Four spinless fermions in a triple well, in one dimension

Four spinless fermions (ħ = m = 1) move in the continuum on the whole line, in the potential v(x) = −6.5 exp(−(x + 2.75)²) − 6.5 exp(−(x − 0.25)²) − 6 exp(−(x − 2.75)²). They have the Gaussian repulsion w(r) = 2 exp(−4r²). E is the lowest level, and E′ the second level.

Bounds, including those on v and orbital energies, are rounded outwards (lower ones down, upper ones up). Gaps come from the printed numbers.

Cutting the line at ±8 with Neumann conditions can only lower E, and v ≥ −0.001 outside. With one, two, three or four particles out there, their repulsion dropped and the rest bounded as below, the energy is at least −14.369 − 0.001 = −14.370, −9.855 − 2 × 0.001 = −9.857, −4.963 − 3 × 0.001 = −4.966 or −4 × 0.001 = −0.004. So a lower bound for |x| < 8 holds on the whole line, up to −14.370.

Inside the cuts, orbitals 1 to 6 have energies of at least −4.963, −4.893, −4.518, −2.561, −2.155, −1.700. Dropping w gives E ≥ −4.963 − 4.893 − 4.518 − 2.561 = −16.935.

A preliminary trial state gives E ≤ −16.71. Bazley's inequality w ≥ P[P(w + c)⁻¹P]⁻¹P − c holds for any projection P and shift c > 0. If P keeps the orbital products with energy under the cutoff −16.71 + 6c, all others stay at or above −16.71, and a finite matrix gives the bound. Projected singly, the pairs in the orbitals (1,2,3,4), even or odd under exchange, would trade means for harmonic means:
pair | number | ⟨w⟩ | 1/⟨1/(w + 0.02)⟩ − 0.02
(1,2) odd | 1 | 0.05088 − 0.05065 ≈ 0.00023 | 0.00003
(1,3) odd | 1 | 0.0456 − 0.0415 ≈ 0.0041 | 0.0004
(1,4) odd | 1 | 0.347 − 0.208 ≈ 0.139 | 0.011
(2,3) odd | 1 | 0.0016 − 0.0015 ≈ 0.0001 | 1×10⁻⁵
(2,4) odd | 1 | 0.040 − 0.023 ≈ 0.017 | 0.001
(3,4) odd | 1 | 0.171 − 0.101 ≈ 0.070 | 0.005
First order is about −16.935 + 0.00023 + 0.0041 + 0.139 + 0.0001 + 0.017 + 0.070 ≈ −16.705. The cutoff −16.59 keeps one state and gives −16.916. The best trial state's main configurations in the first eight orbitals have these uncertified weights.
orbitals | energy | in that matrix's lowest state | in the best trial state
(1,2,3,4) | −4.963 − 4.893 − 4.518 − 2.561 = −16.935 | 1.0000 | 0.9974
(1,2,3,5) | −4.963 − 4.893 − 4.518 − 2.155 = −16.529 | left out | 0.0003
all others | – | under 0.0005 | 0.0023

Rayleigh–Ritz with walls at ±8 gives upper bounds, and gaps are relative to w's effect, 0.221.
c | cutoff | Neumann states | lower | upper | gap | time
0.02 | −16.59 | 1 | −16.92 | −16.70 | 100% | 40 ms
0.3 | −14.91 | 4 | −16.83 | −16.70 | 59% | 40 ms
0.7 | −12.51 | 25 | −16.786 | −16.705 | 37% | 60 ms
1 | −10.71 | 82 | −16.766 | −16.709 | 26% | 90 ms
1.5 | −7.71 | 289 | −16.746 | −16.712 | 15% | 0.19 s
2 | −4.71 | 807 | −16.735 | −16.714 | 9.5% | 0.51 s
So −16.735 ≤ E ≤ −16.714. Removing particles in turn leaves three particles in [−14.36805, −14.36791], costing 2.34595 to 2.36709, then two particles in [−9.85471, −9.85470], costing 4.51320 to 4.51335, then one particle in [−4.96232, −4.96230], costing 4.89238 to 4.89241.

The same method encloses the other states.
state | bound without w (inside the cuts) | main orbitals and weight | lower | upper | minus E
second level | −16.529 | (1,2,3,5), over 99% | −16.322 | −16.300 | [0.392, 0.435]
third level | −16.074 | (1,2,3,6), over 99% | −15.850 | −15.825 | [0.864, 0.910]

Other repulsions give:
w | E | E′ − E
0.2 exp(−4r²) | [−16.91047, −16.90993] | [0.40642, 0.40753]
0.5 exp(−4r²) | [−16.8789, −16.8758] | [0.4052, 0.4115]
exp(−4r²) | [−16.831, −16.820] | [0.399, 0.422]
3 exp(−4r²) | [−16.672, −16.610] | [0.355, 0.479]